Two electrons in an oblate quantum dot

Two electrons in a trap with frequencies 1, 1 and 2.5 have the relative Hamiltonian H = p² + ¼[x² + y² + 6.25z²] + λ/r on ℝ³, in oscillator units, with λ = 2. E₁ ≤ E₂ ≤ … are its triplet levels that are odd in z, with angular momentum 0 about that axis.

Bounds, including ρ, are rounded outwards (lower ones down, upper ones up). Gaps come from the printed numbers.

At λ = 0, the levels 2.5(i + ½) + (j + 1), with i odd and j = 0, 2, …, begin with 4.75 at (1, 0), 6.75 at (1, 2), 8.75 at (1, 4), 9.75 at (3, 0) and 10.75 at (1, 6). The tangent 2/r ≥ 3/2.01 − r²/2.01³ takes 0.4926 off each squared trap frequency, leaving modes 2.3995 and 0.7123. So E₁ ≥ 5.804 from 1.4925 + 1.5 × 2.3995 + 1 × 0.7123 and E₂ ≥ 7.228 from 1.4925 + 1.5 × 2.3995 + 3 × 0.7123.

Trial functions are rᵏ Y(l, m = 0) exp(−0.4r²), with θ the angle from the z axis and |l| ≤ k ≤ D. H sends rᵏ to [l(l + 1) − k(k + 1)]rᵏ⁻² + λrᵏ⁻¹ + (1.6k + 2.4)rᵏ + (−0.39 + 1.3125 cos²θ)rᵏ⁺², and between l = 1, 3 and 5, cos²θ has diagonal 3/5, 23/45, 59/117 and couplings √(12/175) and √(400/6237).

Levels rise with λ, and if Eₙ₊₁ ≥ ρ, a state with mean η < ρ and variance σ² proves Eₙ ≥ η − σ²/(ρ − η). So start from E₅ ≥ 10.75, and raise λ while the Ritz value of E₄ (D = 28) stays under that.
λ | Ritz values just below η | η − σ²/(ρ − η) | from here on
1.7 | 5.84, 7.59, 9.46 | 10.6813 − (2.1×10⁻⁹)/(10.75 − 10.6813) | E₄ ≥ 10.681

At λ = 2, take ρ = 10.681. On the lowest three Ritz vectors, each negative eigenvalue μ of H − ρ against (H − ρ)² gives one of Lehmann's lower bounds ρ + 1/μ, from E₃ down. E₁'s gap is relative to its Coulomb shift 1.27.
D | functions | E₃ | E₂ | E₁ | σ² for E₁ | gap | time
4 | 6 | [7.27, 11.05] | [5.90, 8.60] | ≤ 6.120 | 0.49 | – | 9 ms
6 | 12 | [7.92, 10.34] | [6.03, 7.96] | [3.03, 6.04] | 0.12 | 237% | 9 ms
8 | 20 | [8.29, 9.86] | [7.31, 7.78] | [6.0102, 6.0189] | 0.021 | 0.69% | 20 ms
12 | 42 | [9.43, 9.60] | [7.7298, 7.7352] | [6.016978, 6.017043] | 0.00029 | 0.0051% | 30 ms
16 | 72 | [9.5796, 9.5854] | [7.734168, 7.734243] | [6.01702697, 6.01702749] | 2.4×10⁻⁶ | 4.1×10⁻⁵% | 40 ms
24 | 156 | [9.5850765, 9.5850777] | [7.734233150, 7.734233157] | [6.017027393, 6.017027394] | 8.1×10⁻¹¹ | 7.9×10⁻⁸% | 0.11 s
For E₁ alone, ρ = 7.228 would have served too. E₁'s trial state has weights 0.7975, 0.1792, 0.0212, 0.0019, 0.0002 in l = 1, 3, 5, 7, 9, and under 0.0001 in each other l.